Two electrons in a harmonic trap with a barrier, in one dimension

Two electrons (ħ = m = 1) move in the continuum on the whole line, in the potential v(x) = 0.25x² + exp(−x²/0.25). They have the softened Coulomb repulsion w(r) = 1/√(r² + 0.25). E is the lowest singlet, and E′ the lowest triplet.

Bounds, including those on orbital energies and Onsager's cost, are rounded outwards (lower ones down, upper ones up). Gaps come from the printed numbers.

Cutting the line at ±6 with Neumann conditions can only lower E, and v ≥ 9.000 outside. With one or two electrons out there, their repulsion dropped and the rest bounded as below, the energy is at least 0.682 + 9.000 = 9.682 or 2 × 9.000 = 18.000. So a lower bound for |x| < 6 holds on the whole line, up to 9.682.

Inside the cuts, orbitals 1 to 4 have energies of at least 0.682, 1.113, 1.936, 2.535. Dropping w gives E ≥ 2 × 0.682 = 1.364.

Onsager: w is positive definite, so the two electrons with countercharges 0.8 and 0.8 at −1 and 1 have energy ≥ 0, self-terms included. In place of their repulsion, v gains 0.8w(|x + 1|) + 0.8w(|x − 1|), at a cost of ½(2 + 0.8² + 0.8²)w(0) + 0.64w(2) ≤ 3.591. The new levels inside the cuts give E ≥ 2 × 2.247 − 3.591 = 0.903, worse than dropping w.

A preliminary trial state gives E ≤ 2.17. Bazley's inequality w ≥ P[P(w + c)⁻¹P]⁻¹P − c holds for any projection P and shift c > 0. If P keeps the orbital products with energy under the cutoff 2.17 + c, all others stay at or above 2.17, and a finite matrix gives the bound. For the orbitals (1,1) alone, ⟨w⟩ ≈ 1.003 would become 1/0.9046 − 0.3 ≈ 0.805 at c = 0.3. The cutoff 2.47 keeps (1,1), (1,2) and (2,2), where 1/(w + 0.3) ≈ [[0.905, 0, −0.271], [0, 0.760, 0], [−0.271, 0, 1.084]]. From unrounded entries and orbital energies, H becomes [[2.260, 0, 0.299], [0, 2.811, 0], [0.299, 0, 2.925]], which gives 2.145. The best trial state's main configurations in the first eight orbitals have these uncertified weights.
orbitals | energy | in that matrix's lowest state | in the best trial state
(1,1) | 2 × 0.682 = 1.364 | 0.8715 | 0.8172
(2,2) | 2 × 1.113 = 2.226 | 0.1285 | 0.1387
(1,3) | 0.682 + 1.936 = 2.618 | left out | 0.0423
(3,3) | 2 × 1.936 = 3.872 | left out | 0.0009
(2,4) | 1.113 + 2.535 = 3.648 | left out | 0.0005
all others | – | under 0.0005 | 0.0004

Rayleigh–Ritz with walls at ±6 gives upper bounds, and gaps are relative to w's effect, 0.798.
c | cutoff | Neumann states | lower | upper | gap | time
0.3 | 2.47 | 3 | 2.145 | 2.234 | 11% | 30 ms
2 | 4.17 | 9 | 2.1610 | 2.1641 | 0.39% | 20 ms
5 | 7.17 | 25 | 2.16220 | 2.16282 | 0.078% | 30 ms
10 | 12.17 | 79 | 2.16239 | 2.16251 | 0.015% | 30 ms
30 | 32.17 | 320 | 2.1624231 | 2.1624276 | 0.00056% | 0.11 s
At the fixed cutoff 12.17, c = 0.5 gives 2.161760, c = 5 gives 2.162306, c = 10 gives 2.162390 and c = 11 gives only the omitted states' 12.17 − 11 = 1.17. Altogether 2.1624231 ≤ E ≤ 2.1624276.

The same method encloses the other state.
state | bound without w (inside the cuts) | main orbitals and weight | lower | upper | minus E
lowest triplet | 1.795 | (1,2), 98% | 2.2843915 | 2.2843945 | [0.1219639, 0.1219714]

Other repulsions give:
w | E | E′ − E
0.1/√(r² + 0.25) | [1.46345, 1.46346] | [0.38442, 0.38445]
0.25/√(r² + 0.25) | [1.60270, 1.60271] | [0.32125, 0.32127]
0.5/√(r² + 0.25) | [1.81321, 1.81322] | [0.23444, 0.23446]
1.5/√(r² + 0.25) | [2.44407, 2.44409] | [0.06451, 0.06454]